Raising a lower bound with T1 and T2 operators, a few at a time: 8 electrons in 6 orbitals of hypofluorous acid with its O–H bond stretched to 1.55 Å

Hypofluorous acid (FHO, SMILES OF), with its O–H bond stretched from 0.97 to 1.55 Å. Bond lengths in Å: O–F 1.39. We keep 8 electrons in 6 delocalized RHF/cc-pVDZ orbitals, named by their main parts, and freeze the other 10. Filled in the mean field: 1 = s(O) + σ(O–F) + σ(O–H), 2 = s(O) − σ(O–F), 3 = p(O), 4 = s(O) − σ(O–H). Empty: 5 = σ*(O–H), 6 = σ*(O–F).

Let a_p and b_p remove an up and a down electron from orbital p, and E_pq = a_p†a_q + b_p†b_q. Then H = Σ h_pq E_pq + ½ Σ (pq|rs) (E_pq E_rs − δ_qr E_ps) is defined by these rounded integrals, with h_pq = h_qp and (pq|rs) = (qp|rs) = (rs|pq). Any others are set to zero. That can drop small repulsion integrals. With that and the rounding, this H is only a model of the active space. Energies are in millihartree.
h11 = −5603, h22 = −4628, h33 = −4987, h44 = −4335, h55 = −3439, h66 = −4261, h12 = −206, h14 = −125, h15 = −362, h16 = −493, h24 = −138, h25 = −220, h26 = 651, h45 = 1030, h46 = −87, h56 = −33
(11|11) = 738, (11|22) = 628, (11|33) = 723, (11|44) = 590, (11|55) = 478, (11|66) = 676, (22|22) = 649, (22|33) = 586, (22|44) = 496, (22|55) = 415, (22|66) = 655, (33|33) = 811, (33|44) = 594, (33|55) = 478, (33|66) = 617, (44|44) = 588, (44|55) = 521, (44|66) = 508, (55|55) = 572, (55|66) = 420, (66|66) = 725
(12|12) = 150, (13|13) = 132, (14|14) = 98, (15|15) = 55, (16|16) = 115, (23|23) = 39, (24|24) = 38, (25|25) = 25, (26|26) = 202, (34|34) = 30, (35|35) = 19, (36|36) = 30, (45|45) = 173, (46|46) = 24, (56|56) = 21
(11|14) = 24, (11|15) = 63, (11|16) = 100, (11|24) = 26, (11|25) = 39, (11|26) = −86, (11|45) = −185, (11|46) = 19, (11|56) = 15, (22|12) = −22, (22|14) = 18, (22|15) = 35, (22|16) = −14, (22|24) = 29, (22|25) = 49, (22|45) = −129, (22|46) = 12, (22|56) = 17, (33|12) = 86, (33|14) = 37, (33|15) = 70, (33|16) = 101, (33|24) = 32, (33|25) = 37, (33|26) = −145, (33|45) = −189, (33|46) = 15, (44|12) = 71, (44|14) = 13, (44|15) = 33, (44|16) = 70, (44|26) = −107, (44|45) = −97, (44|56) = −12, (55|12) = 53, (55|14) = −44, (55|15) = 40, (55|16) = 46, (55|24) = −29, (55|26) = −73, (55|45) = 20, (55|46) = −12, (55|56) = −18, (66|12) = −63, (66|14) = 26, (66|15) = 38, (66|16) = 43, (66|24) = 29, (66|25) = 48, (66|26) = 15, (66|45) = −152, (66|46) = 24, (66|56) = 29
(12|15) = 20, (12|26) = −136, (12|45) = −24, (12|46) = −12, (12|56) = −30, (13|23) = 48, (13|34) = 15, (13|35) = 23, (13|36) = 31, (14|15) = −52, (14|24) = 44, (14|25) = −13, (14|26) = −16, (14|45) = −41, (14|46) = 24, (14|56) = −13, (15|16) = 16, (15|24) = −17, (15|25) = 20, (15|26) = −35, (15|45) = −33, (15|46) = −13, (16|25) = −12, (16|26) = −63, (16|45) = −42, (24|45) = −37, (25|45) = −32, (26|45) = 52, (26|56) = 28, (34|35) = −16, (45|46) = −16, (45|56) = −13

E₀ is the lowest energy of this finite-basis H for 8 electrons with total spin 0. ⟨H⟩ is linear in the moments γ_pq = ⟨E_pq⟩ and Γ(pq|rs) = ⟨E_pq E_rs⟩ − δ_qr γ_ps, the spin-free one- and two-electron reduced density matrices (RDMs). As H is real, we can take the state to be real, with γ_pq = γ_qp and Γ(pq|rs) = Γ(rs|pq) = Γ(qp|sr). Minimizing ⟨H⟩ over all values of the moments that meet a chosen set of necessary conditions is a semidefinite program, and gives a lower bound (the variational 2-RDM method, or bootstrap).

Our operators are the excitations E_pq, the triplet excitations M_pq = √6 b_p†a_q, the singlet pairs S_pq = b_q a_p + b_p a_q, the triplet pairs T_pq = √6 a_q a_p, the hole pairs S† and T†, and c_p = √2 a_p and c†. The square roots only clear fractions. Averaging a state over all directions of its spin leaves γ and Γ unchanged, so we always do so, for trial states too. Then γ and Γ determine the averages of our operators' products, through ⟨a_p†a_q⟩ = γ_pq/2, ⟨a_p†b_r†b_s a_q⟩ = [2Γ(pq|rs) + Γ(ps|rq)]/6 and ⟨a_p†a_r†a_s a_q⟩ = [Γ(pq|rs) − Γ(ps|rq)]/6, and the same with a and b exchanged.

The N-representability conditions that we impose are:
- Sum rules, two for the number of electrons and one for the total spin: Σ γ_pp = 8, Σ_r Γ(pq|rr) = 7γ_pq and Σ_r Γ(pr|rq) = −2γ_pq.
- The square O†O has ⟨O†O⟩ ≥ 0 for every real combination O of the operators in a chosen basis, so that their moment matrix ⟨A†B⟩ is positive semidefinite. It has a block for each type of operator, and the constant 1 counts as type E. Complete blocks give the P (S, T), Q (S†, T†) and G (E, M) conditions.

For a cubic operator O, the three-body terms cancel in the anticommutator {O†, O} = O†O + OO†, which we take as its square. So ⟨{O†, O}⟩ ≥ 0 is one more condition on the same moments (Erdahl). Cubic operators in the basis get blocks of their own, with entries ⟨{A†, B}⟩. The blocks Ec and Ma hold the products E_pq c_r (spin 1/2) and M_pq a_r (spin 3/2), and if complete they give the T2 condition. Sc and Ta hold S_pq c_r (spin 1/2) and T_pq a_r (spin 3/2), and give T1. Not all are independent, as S_pq c_r + S_qr c_p + S_rp c_q = 0.

This H is small enough to diagonalize, so we do that first. To make a trial state, we take the main kets of the exact lowest state, and optimize and round their amplitudes. This trial state, which we don't normalize, gives an upper bound. In its kets, pq creates the singlet pair a_p†b_q† + a_q†b_p†, and pp creates a_p†b_p†.
ψ = 1000|11 22 33 44⟩ − 254|11 22 33 55⟩ − 149|11 33 44 66⟩ + 69|11 22 33 45⟩ + 42|11 33 55 66⟩ − 39|22 33 44 66⟩ − 36|12 33 44 66⟩ − 32|11 24 33 55⟩ − 26|14 22 33 55⟩ − 24|11 22 44 66⟩ − 24|11 26 33 45⟩ + 22|11 22 33 56⟩ − 17|11 33 45 66⟩ − 16|22 33 44 55⟩ − 14|11 22 33 66⟩ + 14|11 25 33 44⟩ − 13|14 22 33 56⟩ + 13|16 22 33 44⟩ − 12|11 22 44 55⟩ + 12|12 33 55 66⟩ − 11|11 33 44 55⟩ + 11|22 33 55 66⟩ + 10|11 26 33 44⟩ − 10|12 33 44 56⟩ − 9|11 22 33 46⟩ + 8|11 24 33 66⟩ + 8|15 22 33 44⟩ + 8|16 22 33 45⟩ + 7|12 33 44 55⟩ − 7|22 33 44 56⟩ + 6|11 22 55 66⟩ + 6|14 33 55 66⟩ − 5|11 25 33 66⟩ − 5|12 33 45 66⟩ + 5|15 26 33 44⟩ − 4|11 33 44 56⟩ − 4|16 22 33 55⟩ + 4|33 44 55 66⟩ + 3|11 26 33 55⟩ − 2|22 33 45 66⟩ + 2|24 33 55 66⟩ + 2|26 33 44 55⟩
Its energy is U ≈ −22927.022, and its correlation energy, counted from its first ket, is 101. The orbitals hold 1.99, 1.95, 2.00, 1.86, 0.14 and 0.06 electrons. By the gap we mean U minus the lower bound, and by a gain or loss a rise or fall of the lower bound. We also use E₀ to judge our progress and decide when to stop.

We start with every linear and quadratic operator in the basis. The bound is then −22930.60.

At each step we look for single operators or small groups that would rule out the current minimizer, and shortlist them, mainly by cheap estimates that use ψ. We try each candidate by solving again, and keep the one that raises the bound most per operator. Those that we show or work through are picked afterwards: the winner, and a sample that favours large gains and violations. Choices are made before rounding, and ties or very near ties are broken arbitrarily. Gains, losses and computed bounds follow from the rounded gaps, so a very small gain or loss shows as zero. Moments, matrix entries, weights and other diagnostics are each rounded from unrounded values, so they can disagree in the last digits, or show as zero when small. Numbers are computed in floating point unless they are called proved. Proved bounds are rounded outwards, and the windows between them come from the printed numbers, as do percentages. By the minimizer we mean the optimal moments, taken near their analytic centre if they aren't unique.

The dual solution is a certificate: it writes ⟨H⟩ as the bound plus nonnegative terms, such as weighted squares. A term's slack is its value in ψ, so the slacks add up to the gap and show where the bound, or ψ, falls short. In a tight certificate, an operator's square can therefore have a large weight only if the operator nearly annihilates ψ. A certificate's split into squares isn't unique, so squares that we quote in different places can come from different splits.

Step 1. The gap is 3.58. We try 23 candidates, and show 6.
Slack in each block or other part of the certificate, leaving out any that rounds to zero: E 2.03, M 0.51, S 0.21, S† 0.63, T† 0.20.
Terms with most slack, taking at most one from each block: the square of E45 + 0.71 E55 + 0.52 E44 − 1.16 + … with weight 136 has 0.8; the square of S11† + 0.57 S33† + 0.54 S12† + 0.5 S15† + … with weight 94 has 0.29.
Gains from some candidates: M24a5, M42a4, M42a5, M44a6 and M52a5 → 0.04; M44a6, M52a5, M52a6, M54a6 and M55a6 → 0.05; M44a6, M52a5 and M54a6 → 0.01; M55a6, M62a5 and M64a6 → 0.00; S25c6, S45c2, S45c6, S55c2 and S55c4 → 0.10; S45c2, S45c6, S55c2 and S55c4 → 0.05.
A larger group can help where its members can't. So when progress is slow, we may also add many of a block's operators at once, and repeatedly drop those that the certificate needs least. Of the groups along the way that are small enough for one step (never over 14) and keep over 15% of the gain that the pruning starts with, we take the one that gains most per operator. Blocks that are hardly violated or lack fewer than four operators are left out. A dash means that the operators added gain too little to be worth pruning, or that pruning left no such group. In blocks Ec, Ma and Sc the pruning starts from only 64 of the missing operators.
block | lowest eigenvalue if complete | missing operators | gain from all | group left by pruning | its gain | per operator
Ec | −0.034 | 216 | 3.41 | – | – | –
Ma | −0.036 | 90 | 2.63 | M11a5, M11a6, M12a5, M12a6, M14a5, M15a6, M21a5, M21a6, M24a6, M42a5, M44a6, M51a2, M54a6, M65a6 | 0.57 | 0.041
Sc | −0.037 | 90 | 1.57 | S12c6, S15c6, S22c1, S22c5, S22c6, S33c1, S33c2, S44c2, S45c2, S45c6, S55c2, S55c4, S66c1, S66c2 | 0.35 | 0.025
We keep M11a5, M11a6, M12a5, M12a6, M14a5, M15a6, M21a5, M21a6, M24a6, M42a5, M44a6, M51a2, M54a6 and M65a6.

If a square averages to −v at the minimizer, forcing it up to zero should raise the bound by about kv²/2, where k is its stiffness. A new operator often gains more than that, since it allows other squares too. One extra solve gives the stiffness of every square: 1/k = gᵀ(∇²Φ)⁻¹g, where g is the gradient of that average with respect to the independent moments, and Φ = −μ Σ log det is the interior-point solver's barrier, summed over the blocks and scalar inequalities, at the central path's point with μ = gap/200.

Step 2. The gap is 3.01. We try 44 candidates, and show 10.
The minimizer has Γ(55|66) = 0.033 (0.015 in ψ) and Γ(66|66) = 0.0576 (0.0543 in ψ). For A = M65a6, B = M22a6, C = M44a6 and D = M24a6,
⟨{A†, A}⟩ = 3γ66 − Γ(55|66) − 2Γ(56|65) − 3Γ(66|66) = 0.01014
⟨{A†, B}⟩ = −Γ(22|56) − 2Γ(25|62) = 0.00912, ⟨{B†, B}⟩ = 3γ22 − 3Γ(22|22) − Γ(22|66) − 2Γ(26|62) = 0.0165
⟨{A†, C}⟩ = −Γ(44|56) − 2Γ(45|64) = −0.0004, ⟨{B†, C}⟩ = −Γ(22|44) − 2Γ(24|42) = −0.0070, ⟨{C†, C}⟩ = 3γ44 − 3Γ(44|44) − Γ(44|66) − 2Γ(46|64) = 0.055
⟨{A†, D}⟩ = −Γ(24|56) − 2Γ(26|54) = −0.0616, ⟨{B†, D}⟩ = −3Γ(22|24) + Γ(24|66) − Γ(26|64) = −0.0321, ⟨{C†, D}⟩ = 3γ24 − 3Γ(24|44) − 2Γ(24|66) − Γ(26|64) = 0.049, ⟨{D†, D}⟩ = 3γ22 − 2Γ(22|44) − 2Γ(22|66) − Γ(24|42) − Γ(26|62) + Γ(44|66) − Γ(46|64) = 0.485
So O = A − 0.4B − 0.14C + 0.12D has ⟨{O†, O}⟩ = −0.00047, against 0.0037 in ψ.
Adding M22a6 would give the enlarged matrix the lowest eigenvalue −0.0028, whose eigenvector's square has stiffness 6400, which suggests a gain of 0.03. It gains 0.04.
Other candidates:
add | lowest eigenvector of the enlarged matrix | eigenvalue −v | eigenvector's square in ψ | k | kv²/2 | gain
M24a5, M42a6, M52a5 | 0.5 M52a5 − 0.5 M24a5 + 0.5 M42a6 − 0.3 M44a6 + … | −0.013 | 0.0043 | 1400 | 0.12 | 0.21
M22a4 | 0.5 M44a6 + 0.5 M11a6 + 0.4 M12a6 + 0.3 M22a4 + … | −0.0020 | 0.0032 | 11000 | 0.02 | 0.07
M22a5 | 0.7 M22a5 + 0.4 M65a6 + 0.3 M11a5 − 0.3 M14a5 + … | −0.0024 | 0.0019 | 5700 | 0.02 | 0.06
M24a5, M52a5 | 0.6 M24a5 − 0.5 M52a5 − 0.3 M65a6 + 0.3 M12a6 + … | −0.010 | 0.0045 | 1900 | 0.10 | 0.14
M42a6 | 0.7 M42a6 − 0.5 M44a6 − 0.3 M12a6 + 0.3 M65a6 + … | −0.0053 | 0.0024 | 1900 | 0.03 | 0.05
M42a6, M52a5 | 0.6 M42a6 + 0.5 M52a5 − 0.3 M44a6 − 0.3 M12a6 + … | −0.010 | 0.0046 | 1500 | 0.08 | 0.13
M54a5 | 0.7 M54a5 + 0.6 M44a6 + 0.2 M11a6 + 0.2 M12a6 + … | −0.0054 | 0.0033 | 1900 | 0.03 | 0.07
M62a4 | 0.7 M11a6 − 0.4 M11a5 + 0.4 M14a5 − 0.016 M62a4 + … | −0.00081 | 0.0014 | 150000 | 0.05 | 0.07
M62a6 | 0.6 M65a6 − 0.5 M62a6 − 0.4 M44a6 − 0.4 M12a6 + … | −0.0022 | 0.0033 | 4400 | 0.01 | 0.02
We keep M24a5, M42a6 and M52a5. The new certificate has M52a5 in the square of M11a6 + 0.9 M44a6 − 0.5 M52a5 + 0.29 M42a5 + …, with weight 27, and its cross terms with M52a5 supply 23 of the coefficient 40 of Γ(45|55) in ⟨H⟩.

Step 3. The gap is 2.799. We try 35 candidates, and show 8.
add | eigenvector | −v | in ψ | k | kv²/2 | gain
M21a2 | 0.5 M11a6 − 0.5 M11a5 + 0.4 M21a2 + 0.3 M14a5 + … | −0.0022 | 0.0029 | 12000 | 0.029 | 0.074
M22a5 | 0.7 M22a5 − 0.4 M52a5 − 0.3 M42a6 + 0.2 M65a6 + … | −0.0028 | 0.0028 | 2700 | 0.011 | 0.029
M22a6 | 0.6 M22a6 + 0.5 M44a6 − 0.3 M52a5 + 0.3 M12a6 + … | −0.0018 | 0.0019 | 7100 | 0.012 | 0.032
M42a4 | 0.5 M42a4 − 0.5 M44a6 + 0.3 M24a5 − 0.3 M12a6 + … | −0.0026 | 0.0061 | 2600 | 0.009 | 0.018
M44a5 | 0.6 M44a5 + 0.6 M52a5 + 0.3 M11a5 + 0.3 M42a6 + … | −0.0019 | 0.0039 | 3700 | 0.007 | 0.023
M51a4 | 0.8 M11a5 + 0.3 M24a5 + 0.2 M12a5 + 0.03 M51a4 + … | −0.0012 | 0.0010 | 34000 | 0.024 | 0.035
M54a5 | 0.6 M54a5 + 0.5 M44a6 + 0.4 M24a5 − 0.2 M52a5 + … | −0.0033 | 0.0024 | 2400 | 0.013 | 0.032
M62a6 | 0.6 M62a6 + 0.5 M44a6 + 0.4 M52a5 + 0.3 M12a6 + … | −0.0029 | 0.0020 | 6300 | 0.026 | 0.036
We keep M21a2.

Step 4. The gap is 2.725. We try 40 candidates, and show 10.
add | eigenvector | −v | in ψ | k | kv²/2 | gain
M22a5 | 0.7 M22a5 − 0.4 M52a5 − 0.3 M42a6 + 0.2 M11a6 + … | −0.0033 | 0.0024 | 2800 | 0.015 | 0.041
M42a4 | 0.6 M44a6 − 0.5 M42a4 + 0.4 M12a6 − 0.3 M24a5 + … | −0.0019 | 0.0051 | 3200 | 0.006 | 0.015
M42a4, M44a5 | 0.6 M44a5 − 0.5 M42a4 + 0.4 M52a5 + 0.2 M11a5 + … | −0.0044 | 0.0062 | 1600 | 0.015 | 0.052
M42a4, M51a5 | 0.5 M42a4 − 0.5 M44a6 + 0.4 M24a5 − 0.3 M52a5 + … | −0.0039 | 0.0054 | 2600 | 0.020 | 0.059
M51a4 | 0.8 M11a5 + 0.4 M24a5 + 0.2 M21a5 + 0.03 M51a4 + … | −0.0014 | 0.0010 | 34000 | 0.033 | 0.044
M54a5 | 0.6 M54a5 + 0.5 M44a6 − 0.4 M65a6 + 0.4 M24a5 + … | −0.0027 | 0.0022 | 2500 | 0.009 | 0.023
M55a6 | 0.6 M55a6 + 0.4 M65a6 − 0.3 M12a6 − 0.3 M44a6 + … | −0.0025 | 0.0032 | 2900 | 0.009 | 0.033
M61a4 | 0.6 M11a5 + 0.6 M65a6 + 0.3 M12a6 + 0.017 M61a4 + … | −0.00091 | 0.0020 | 55000 | 0.023 | 0.049
M61a6 | 0.4 M11a5 + 0.4 M12a6 + 0.4 M65a6 − 0.3 M61a6 + … | −0.0014 | 0.0025 | 10000 | 0.010 | 0.034
M62a4 | 0.5 M42a6 + 0.5 M11a6 + 0.4 M44a6 − 0.024 M62a4 + … | −0.0013 | 0.0029 | 9200 | 0.008 | 0.068
We keep M62a4, which takes two electrons from s(O) − σ(O–F) and s(O) − σ(O–H) and puts one into σ*(O–F).

Step 5. The gap is 2.657. We try 39 candidates, and show 9.
Slack by part: E 1.32, M 0.28, S 0.16, S† 0.47, T† 0.06, Ma 0.37.
Terms with most slack: the square of E26 − 0.75 E45 − 0.57 E55 − 0.54 E12 + … with weight 95 has 0.6; the square of S11† + 0.64 S33† + 0.54 S12† + 0.35 S15† + … with weight 103 has 0.22; the square of M11a6 + 0.63 M44a6 + 0.31 M14a5 − 0.26 M11a5 + … with weight 79 has 0.20.
The off-diagonal moments that lower the minimizer's energy most, relative to ψ, are Γ(26|45) = −0.105 (−0.090 in ψ; coefficient 104 in ⟨H⟩, counting every term with this moment), Γ(16|16) = −0.088 (−0.076 in ψ; coefficient 115 in ⟨H⟩) and γ15 = 0.0192 (0.0179 in ψ; coefficient −724 in ⟨H⟩).
add | eigenvector | −v | in ψ | k | kv²/2 | gain
M22a5 | 0.7 M22a5 − 0.4 M52a5 − 0.2 M42a6 + 0.2 M11a6 + … | −0.0041 | 0.0028 | 2600 | 0.022 | 0.064
M22a5, M42a4 | 0.7 M22a5 + 0.4 M42a4 − 0.3 M52a5 + 0.2 M42a5 + … | −0.0063 | 0.0055 | 1400 | 0.028 | 0.082
M41a5 | 0.6 M11a5 + 0.3 M14a5 + 0.3 M24a5 + 0.2 M41a5 + … | −0.0019 | 0.0025 | 13000 | 0.023 | 0.051
M41a5, M51a6, M52a6 | 0.6 M52a6 + 0.5 M44a6 + 0.4 M52a5 + 0.3 M65a6 + … | −0.0070 | 0.0056 | 2700 | 0.066 | 0.150
M44a5, M51a6, M52a6 | 0.5 M52a6 + 0.5 M52a5 + 0.3 M44a6 + 0.3 M44a5 + … | −0.0065 | 0.0055 | 2400 | 0.051 | 0.100
M51a4 | 0.8 M11a5 + 0.3 M24a5 + 0.3 M21a5 + 0.04 M51a4 + … | −0.0014 | 0.00091 | 33000 | 0.032 | 0.046
M55a6 | 0.6 M55a6 + 0.5 M65a6 − 0.3 M12a6 + 0.2 M52a5 + … | −0.0031 | 0.0027 | 2500 | 0.012 | 0.052
M61a6 | 0.4 M11a5 + 0.4 M12a6 + 0.4 M65a6 − 0.3 M61a6 + … | −0.0015 | 0.0024 | 10000 | 0.011 | 0.036
M62a6 | 0.6 M62a6 + 0.5 M44a6 + 0.3 M12a6 − 0.3 M42a6 + … | −0.0025 | 0.0018 | 4600 | 0.014 | 0.028
We keep M22a5, which takes two electrons from s(O) − σ(O–F) and σ*(O–H) and puts one into s(O) − σ(O–F). The new certificate has M22a5 in the square of M11a6 + 0.73 M44a6 + 0.54 M65a6 + 0.48 M22a5 + …, with weight 39.

Step 6. The gap is 2.593. We try 36 candidates, and show 6.
Gains from some candidates: M22a6 → 0.054; M54a5 → 0.023; M55a6 → 0.047; M61a2 → 0.040; M61a6 → 0.050; M62a6 → 0.045.
We again add many operators at once and prune them. In blocks Ec, Ma and Sc the pruning starts from only 64 of the missing operators.
block | lowest eigenvalue if complete | missing operators | gain from all | group left by pruning | its gain | per operator
Ec | −0.013 | 216 | 2.422 | – | – | –
Ma | −0.015 | 70 | 1.640 | M25a6, M41a2, M41a5, M61a2, M61a4, M61a6, M62a5, M64a5 | 0.536 | 0.067
Sc | −0.014 | 90 | 0.947 | S12c6, S22c1, S22c5, S22c6, S25c6, S33c1, S33c2, S45c2, S45c6, S55c1, S55c2, S55c4, S66c1, S66c2 | 0.151 | 0.011
We keep M25a6, M41a2, M41a5, M61a2, M61a4, M61a6, M62a5 and M64a5.

Step 7. The gap is 2.057. We try 25 candidates, and show 9.
add | eigenvector | −v | in ψ | k | kv²/2 | gain
M11a2 | 0.5 M11a6 + 0.5 M11a2 + 0.3 M21a6 − 0.3 M12a6 + … | −0.00072 | 0.0012 | 66000 | 0.017 | 0.034
M22a6 | 0.7 M22a6 + 0.4 M44a6 − 0.4 M65a6 − 0.3 M22a5 + … | −0.0042 | 0.00092 | 6900 | 0.061 | 0.125
M31a3 | 0.6 M11a5 + 0.5 M11a6 − 0.4 M31a3 − 0.2 M21a6 + … | −0.00044 | 0.00056 | 44000 | 0.004 | 0.016
M32a3 | 0.5 M21a6 − 0.4 M52a5 − 0.4 M32a3 − 0.3 M64a5 + … | −0.00060 | 0.0014 | 47000 | 0.008 | 0.032
M33a5 | 0.7 M33a5 − 0.5 M65a6 − 0.3 M52a5 + 0.2 M21a6 + … | −0.0013 | 0.00061 | 10000 | 0.008 | 0.024
M42a4 | 0.6 M42a4 − 0.5 M44a6 − 0.3 M12a6 − 0.2 M64a5 + … | −0.0043 | 0.0037 | 3300 | 0.031 | 0.078
M51a6 | 0.5 M65a6 + 0.4 M12a6 + 0.4 M52a5 − 0.1 M51a6 + … | −0.0011 | 0.0015 | 32000 | 0.019 | 0.059
M52a4 | 0.4 M44a6 + 0.4 M21a6 − 0.4 M22a5 − 0.03 M52a4 + … | −0.00089 | 0.0016 | 22000 | 0.009 | 0.024
M55a6 | 0.7 M55a6 + 0.5 M65a6 − 0.2 M54a6 − 0.2 M44a6 + … | −0.0065 | 0.0023 | 1900 | 0.040 | 0.068
We keep M22a6, which takes two electrons from s(O) − σ(O–F) and σ*(O–F) and puts one into s(O) − σ(O–F).

Step 8. The gap is 1.932. We try 24 candidates, and show 8.
Terms with most slack: the square of E45 + 0.7 E55 + 0.63 E26 − 1.99 + … with weight 131 has 0.38; the square of M21a6 − 0.61 M64a5 − 0.58 M61a6 − 0.55 M52a5 + … with weight 37 has 0.19.
The minimizer has Γ(66|66) = 0.0561 (0.0543 in ψ) and Γ(46|65) = −0.0014 (−0.0032 in ψ; coefficient 0 in ⟨H⟩). For A = M65a6, B = M54a5, C = M24a6 and D = M54a6,
⟨{A†, A}⟩ = 3γ66 − Γ(55|66) − 2Γ(56|65) − 3Γ(66|66) = 0.01045
⟨{A†, B}⟩ = Γ(45|66) + 2Γ(46|65) = 0.00506, ⟨{B†, B}⟩ = 3γ55 − Γ(44|55) − 2Γ(45|54) − 3Γ(55|55) = 0.0111
⟨{A†, C}⟩ = −Γ(24|56) − 2Γ(26|54) = −0.0608, ⟨{B†, C}⟩ = −2Γ(25|56) − Γ(26|55) = 0.0022, ⟨{C†, C}⟩ = 3γ22 − 2Γ(22|44) − 2Γ(22|66) − Γ(24|42) − Γ(26|62) + Γ(44|66) − Γ(46|64) = 0.531
⟨{A†, D}⟩ = −3Γ(45|65) = −0.0164, ⟨{B†, D}⟩ = Γ(44|56) − Γ(45|64) − 3Γ(55|56) = 0.034, ⟨{C†, D}⟩ = 3γ25 − Γ(24|45) − 2Γ(25|44) − 2Γ(25|66) − Γ(26|65) = 0.011, ⟨{D†, D}⟩ = 3γ55 − 2Γ(44|55) + Γ(44|66) − Γ(45|54) − Γ(46|64) − 2Γ(55|66) − Γ(56|65) = 0.52
So O = A − 0.6B + 0.1C + 0.07D has ⟨{O†, O}⟩ = −0.0012, against 0.0026 in ψ.
Adding M54a5 would give eigenvalue −0.0052 and stiffness 2100, so we expect 0.028. It gains 0.085.
Other candidates:
add | eigenvector | −v | in ψ | k | kv²/2 | gain
M22a4 | 0.4 M22a4 − 0.4 M21a5 + 0.3 M21a2 − 0.3 M22a5 + … | −0.0012 | 0.0047 | 2600 | 0.002 | 0.016
M44a5 | 0.7 M44a5 + 0.4 M52a5 − 0.3 M21a6 + 0.2 M22a5 + … | −0.0017 | 0.0014 | 8700 | 0.013 | 0.035
M45a6 | 0.7 M44a6 + 0.3 M65a6 + 0.3 M22a6 + 0.03 M45a6 + … | −0.0013 | 0.00047 | 43000 | 0.036 | 0.101
M51a4 | 0.5 M14a5 + 0.5 M41a5 + 0.3 M11a6 − 0.1 M51a4 + … | −0.0021 | 0.0019 | 14000 | 0.031 | 0.062
M52a4 | 0.5 M22a5 + 0.5 M65a6 − 0.3 M21a6 + 0.03 M52a4 + … | −0.00043 | 0.0012 | 42000 | 0.004 | 0.018
M62a6 | 0.6 M62a6 − 0.5 M22a6 + 0.3 M44a6 + 0.3 M52a5 + … | −0.0020 | 0.0013 | 9400 | 0.019 | 0.042
M64a6 | 0.7 M65a6 + 0.6 M64a6 − 0.2 M64a5 + 0.1 M12a6 + … | −0.0037 | 0.0013 | 2900 | 0.020 | 0.043
We keep M45a6, which takes two electrons from σ*(O–H) and σ*(O–F) and puts one into s(O) − σ(O–H). To see why M44a6 and M45a6 go together, note that (M44a6)†|11 22 33 45⟩ = −(M45a6)†|11 22 33 44⟩. These kets have amplitudes 69 and 1000 in ψ, so they cancel in the adjoint of M44a6 + 0.069 M45a6. Its square averages to 0.021 in ψ, against 0.048 for M44a6 alone.

At step 2 we also tried adding many operators at once and pruning them, but got no better small group. With 30 operators added, the bound is −22928.853 and the gap is 1.831. We stop here to keep the program small.

To judge what completing one block would gain, we can add up kv²/2 over the negative eigenvectors that it would have at the last minimizer:
block | lowest eigenvalue | Σ kv²/2 | gain
Ec | −0.010 | 2.0 | 1.665
Ma | −0.010 | 0.40 | 0.878
Sc | −0.012 | 0.58 | 0.693
Ta | 0.0018 | 0 | 0.000
Completing every cubic block would leave a gap of 0.160.

To see which of the first 7 choices still matter, we take each out of the final basis in turn:
operators | gain when added | loss if removed now
M11a5, M11a6, M12a5, M12a6, M14a5, M15a6, M21a5, M21a6, M24a6, M42a5, M44a6, M51a2, M54a6, M65a6 | 0.57 | 1.69
M24a5, M42a6, M52a5 | 0.21 | 0.375
M21a2 | 0.074 | 0.110
M62a4 | 0.068 | 0.109
M22a5 | 0.064 | 0.315
M25a6, M41a2, M41a5, M61a2, M61a4, M61a6, M62a5, M64a5 | 0.536 | 0.655
M22a6 | 0.125 | 0.183

The sum-of-squares certificate for the conditions that we chose, rounded to rational numbers and verified in exact arithmetic, proves E₀ ≥ −22928.854. These are some of its main squares:
weight | operator | slack
102 | E45 + 0.75 E55 + 0.55 E44 − 1.85 + … | 0.33
112 | M11a6 + 0.48 M44a6 + 0.32 M22a5 − 0.22 M12a5 + … | 0.08
110 | M11a5 + 0.37 M22a5 − 0.24 M44a6 + 0.24 M12a6 + … | 0.05
57 | M65a6 − 0.42 M21a6 + 0.4 M22a5 + 0.28 M52a5 + … | 0.07
28 | M21a6 − 0.68 M64a5 − 0.67 M61a6 − 0.53 M21a2 + … | 0.16
21 | M22a6 + 0.93 M44a6 + 0.71 M12a6 − 0.33 M42a6 + … | 0.05
The sum E44 + E55 counts the electrons in s(O) − σ(O–H) and σ*(O–H) together, and that number fluctuates much less than its parts: its variance is 0.0085 in ψ, against 0.25 for E55 alone.
Since M64a5 takes an electron from the nearly empty σ*(O–H), and its adjoint takes an electron from the nearly empty σ*(O–F), both nearly annihilate ψ, and its square averages to only 0.016 there.
Since M12a6 puts an electron into the nearly full orbital 1, and its adjoint puts an electron into the nearly full s(O) − σ(O–F), both nearly annihilate ψ, and its square averages to only 0.017 there.

With the trial state, we have proved −22928.854 ≤ E₀ ≤ −22927.022, a window of 1.832, or 1.8% of ψ's correlation energy. Our earlier diagonalization gave E₀ ≈ −22927.093, so the lower bound is off by 1.761 and the upper by 0.071.